Flux 0 or π in the Hubbard model on the three-leg ladder

Spin-½ electrons move on an infinite one-dimensional lattice with sites A, B and C in each cell. Each cell's bonds, with the far end's cell offset in brackets, are of three types:
  α (legs): A–A(1), C–C(1)
  β (legs): B–B(1)
  γ (rungs): A–B, B–C
Coordination numbers are 3 for A and C, and 4 for B.

  H = −Σ_bonds t T_ij + Σ_sites U d_i,

with T_ij = Σ_σ (c†_iσ c_jσ + h.c.), n_i = n_i↑ + n_i↓ and d_i = n_i↑ n_i↓. Here t = 1 and U = 8. In a second model t has the opposite sign on B–B(1), in every cell. Which has the lower ground-state energy per site e, at n = 1/6, 1/3, 2/3, 5/6 and 1 electrons per site?

Bounds are rounded outwards (lower ones down, upper ones up). Gaps come from the printed numbers.

Only the product of signs around a ring matters. The mean diagonal element of the k-th power of the matrix −t_ij sums closed walks of k steps. For k = 2 to 6 it is 10/3, 0, 74/3, 0 and 676/3 in the first model, and 10/3, 0, 14, 0 and 196/3 in the second, so rings of four sites tell them apart.

Lower bounds come from Anderson's argument. In a symmetry-averaged state equivalent terms have equal means, so one cell of H − μ Σ n_i has the same mean as any cluster operator h with the same total coefficient for each type of term. That mean is at least the lowest level of h over all particle numbers. The equivalent sites are A ~ C. In the second model the symmetries may change signs of c, so within a type a hopping on a reversed bond counts with a minus sign. The coefficients are optimized on the sites A0 B0 A1 B1, and then on A0 B0 A1 B1 C1 A2 B2, there with T_ij and S_i·S_j allowed on further pairs (S_i the spin at i), in 2 s a point. Sites are named by position, so B1 is site B of cell 1. Upper bounds are from matrix-product states of bond dimension up to 56. The gap between the two is given relative to the energy that the upper bound gains over uncorrelated sites, filled at random so as to minimize just the on-site terms. These have energy 0.

For the first model at n = 2/3, with sites numbered from 1 as listed, the coefficients on four sites, at μ = 0.83, round to
  h = −2 T_13 − T_24 − 2(T_12 + T_34)/2 + 16(d_1 + d_3)/2 + 8(d_2 + d_4)/2 − 1.66(n_1 + n_3)/2 − 0.83(n_2 + n_4)/2.
With 0, 1, 2, … electrons the lowest levels are about 0.00, −3.35, −5.530, −5.529, −5.17, −1.82, 2.35, 9.64, 19.02. The proved minimum gives e ≥ [−5.5304 + 0.83 × 2]/3 ≥ −1.291. A separate certificate, not shown, has less rounded coefficients, and its own minimum over all particle numbers gives −1.290.

For the second, the coefficients on four sites, at μ = −0.22, round to
  h = −2 T_13 + T_24 − 2(T_12 + T_34)/2 + 16(d_1 + d_3)/2 + 8(d_2 + d_4)/2 + 0.44(n_1 + n_3)/2 + 0.22(n_2 + n_4)/2.
The levels are about 0.00, −2.09, −3.276, −3.279, −2.57, 1.58, 6.84, 14.96, 25.32. The proved minimum gives e ≥ [−3.2792 − 0.22 × 2]/3 ≥ −1.240.

The table's other lower bounds, including all those on 7 sites, come from separate certificates that are not shown. Unless stated otherwise, what follows uses the better lower bound in each row.
n | model | lower bound, 4 sites | lower bound, 7 sites | upper bound | gap
1/6 | first | −0.570 | −0.552 | −0.508 | 8.7%
1/6 | second | −0.409 | −0.409 | −0.385 | 6.2%
1/3 | first | −1.032 | −0.939 | −0.804 | 17%
1/3 | second | −0.817 | −0.780 | −0.686 | 14%
2/3 | first | −1.290 | −1.087 | −0.915 | 19%
2/3 | second | −1.240 | −1.082 | −0.912 | 19%
5/6 | first | −1.117 | −0.902 | −0.706 | 28%
5/6 | second | −1.210 | −0.971 | −0.801 | 21%
1 | first | −0.889 | −0.575 | −0.452 | 27%
1 | second | −1.044 | −0.608 | −0.504 | 21%

The second energy minus the first lies, at
  n = 1/6: between −0.409 + 0.508 = 0.099 and −0.385 + 0.552 = 0.167, so the first model is lower.
  n = 1/3: between −0.780 + 0.804 = 0.024 and −0.686 + 0.939 = 0.253, so the first model is lower.
  n = 2/3: between −1.082 + 0.915 = −0.167 and −0.912 + 1.087 = 0.175, so these bounds do not decide. The trial energies differ by 0.003.
  n = 5/6: between −0.971 + 0.706 = −0.265 and −0.801 + 0.902 = 0.101, so these bounds do not decide. The trial energies differ by −0.095.
  n = 1: between −0.608 + 0.452 = −0.156 and −0.504 + 0.575 = 0.071, so these bounds do not decide. The trial energies differ by −0.052.
The 4-site bounds already decide n = 1/6.